Moment hierarchy for a compass-type model on the PtS net, K = (−1, −1)

Spins 1/2 with Pauli matrices σ = (X, Y, Z) sit on the infinite PtS net (square-planar and tetrahedral sites). Its 3D cell has four sites (A1, A2, B1, B2), and B2(0,1,0) is B2 shifted by (0,1,0) cells. Each cell's eight bonds form two symmetry classes:
class 1, K₁ = −1: x-bonds A1–B1, A1–B2(0,1,0), A2–B1(−1,0,1), A2–B2 (making chains)
class 2, K₂ = −1: y-bonds A1–B1(0,1,0), A2–B2(−1,0,0); z-bonds A1–B2, A2–B1(0,0,1) (making chains)
H = Σ K σᵞᵢσᵞⱼ counts each bond once. Here γ is the bond's own axis. Bound the ground-state energy per site, e.

Bounds and proved ranges are rounded outwards (lower ends down, upper ends up), and a tiny safety margin can shift even round values. Gaps and percentages come from the printed numbers.

Let k₁, k₂ be the means of ⟨σᵞσᵞ⟩ over each class. Then e = −k₁ − k₂. A symmetry that permutes the bonds' axes permutes X, Y and Z with them, by a rotation that includes time reversal if the permutation is odd. Squares give a first bound. Products are symmetrized, so that anticommuting strings cancel, and a string outside H is bounded by ±1.
Call A1 site 0 and B1, B2(0,1,0), B1(0,1,0), B2 sites 1 to 4, with T₁ = X₀X₁+X₀X₂ and T₂ = Y₀Y₃+Z₀Z₄. For V = −2.4 + T₁ + T₂,
  0 ≤ V² = 5.76 − 4.8 T₁ − 4.8 T₂ + T₁² + 2T₁T₂ + T₂².
On average T₁ = 2k₁, T₂ = 2k₂, T₁² ≤ 4, T₁T₂ = 0 and T₂² = 2, so −9.6 k₁ − 9.6 k₂ ≥ −11.76.
Multiplying by 5/48 gives e ≥ −1.2250.

Any state bounds e from above. These repeat a unit along the given cell vectors, perhaps with commuting or disjoint gates on top, so that interval arithmetic can evaluate them on the infinite lattice.
optimized unit | repeated by | e ≤
four unentangled spins | (1,0,0) (0,1,0) (0,0,1) | −1 + 10⁻⁶
four spins with 8 commuting gates exp(−iθSᶻSᶻ), one a bond, in local axes | (1,0,0) (0,1,0) (0,0,1) | −1.1211
one 16-site cluster | (2,0,0) (1,1,−1) (0,1,1) | −1.0932
one 16-site cluster joined by four 4-site gates | (2,0,0) (1,1,−1) (0,1,1) | −1.1242

The matrix ⟨P†Q⟩ over any list of operators is positive semidefinite in every state. A ground state averaged over symmetries keeps its energy, so entries can be equated under translations and 4 point operations, and many vanish or coincide by spin symmetries and time reversal. Optimizing over the remaining entries, or moments, is a semidefinite program, whose dual certificate is verified in interval arithmetic. Lists are centred on A1 and B1, with 1 included, and reach is the sum of an operator's sites' distances from the centre, in bonds. For example, with A1, B1, B1(0,1,0), B2 as sites 0 to 3, the matrix's real part includes
P \ Q | X₀ | X₁ | iY₀Z₃ | iZ₀Y₂
X₀ | 1 | k₁ | −k₂ | k₂
X₁ | k₁ | 1 | 0 | 0
iY₀Z₃ | −k₂ | 0 | 1 | 0
iZ₀Y₂ | k₂ | 0 | 0 | 1

rung | operators added (how many at each centre) | moments | e ≥ | relative gap to −1.1242 | uncertified k₁, k₂ | seconds
1 | X, Y, Z to reach 1 (15+15); H's own bond strings to reach 1 (4+4) | 4 | −1.2248 | 8.9% | 0.82, 0.41 | <0.1
2 | X, Y, Z to reach 6 (711+705); H's own bond strings to reach 7 (112+112) | 815 | −1.2248 | 8.9% | 0.82, 0.41 | 0.8
3 | other Pauli strings on bonds to reach 11 (2944+2944) | 895 | −1.1558 | 2.8% | 0.84, 0.31 | 0.9
4 | products of spins two steps apart to reach 2 (144+144) | 1159 | −1.1539 | 2.6% | 0.84, 0.32 | 1
5 | three-spin products to reach 3 (486+486) | 1295 | −1.1343 | 0.90% | 0.85, 0.28 | 3
6 | H's own bond strings to reach 9 (212+212); products of spins two steps apart to reach 8 (3366+3276); three-spin products to reach 5 (864+864) | 4017 | −1.1318 | 0.68% | 0.86, 0.28 | 51
Three-spin products live on connected triples.

Starting from rung 5's −1.1343, each group of operators is either dropped or extended by one shell, and the extensions' gains were used to choose rung 6:
operators | e ≥ if dropped | next reach (how many) | moments | e ≥ if extended
X, Y, Z | −1.1347 | not run | – | –
H's own bond strings | −1.1379 | 9 (212+212) | 2265 | −1.1334
other Pauli strings on bonds | −1.1347 | not run | – | –
products of spins two steps apart | −1.1344 | 4 (504+504) | 1507 | −1.1336
three-spin products | −1.1539 | 4 (540+540) | 1469 | −1.1343
Dropping three-spin products costs most, 0.0196 or 194% of that rung's gap. Of the extensions that were run, that of H's own bond strings gains most, 0.0009 or 8.9% of that rung's gap. Adding other Pauli strings on bonds gained 0.069 at first, but only 0.0004 of that is lost by dropping them now.

Rung 6 raises the −1.2250 worked out above to −1.1318, with a separate certificate that isn't printed. So −1.1318 ≤ e ≤ −1.1242, which is 0.1242 to 0.1318 below the unentangled state's −1. Diagonalizing 16 sites with periods (2,0,0) (0,2,0) (0,0,1) gives an uncertified −1.1261. Minimizing and maximizing a mean under rung 5 and e ≤ −1.1242 bounds it too.
symmetry-averaged mean | rung 6, uncertified | best trial state | proved range
k₁ | 0.856 | 0.878 | 0.759 to 0.922
k₂ | 0.276 | 0.247 | 0.203 to 0.365

At other values of K₂, rung 5 and a state with commuting gates, its repeating unit and angles chosen afresh for each row, give these bounds, beside the rung's uncertified means:
K₂ | e ≥ | e ≤ | relative gap | k₁ | k₂
−1.75 | −1.4322 | −1.3473 | 6.3% | 0.57 | 0.49
−1.5 | −1.3158 | −1.2618 | 4.3% | 0.66 | 0.44
−1.25 | −1.2154 | −1.1858 | 2.5% | 0.76 | 0.36
−0.75 | −1.0735 | −1.0690 | 0.42% | 0.92 | 0.20
−0.5 | −1.0319 | −1.0310 | 0.087% | 0.97 | 0.13
0 | −1.0001 | −0.9999 | 0.020% | 1.00 | 0.00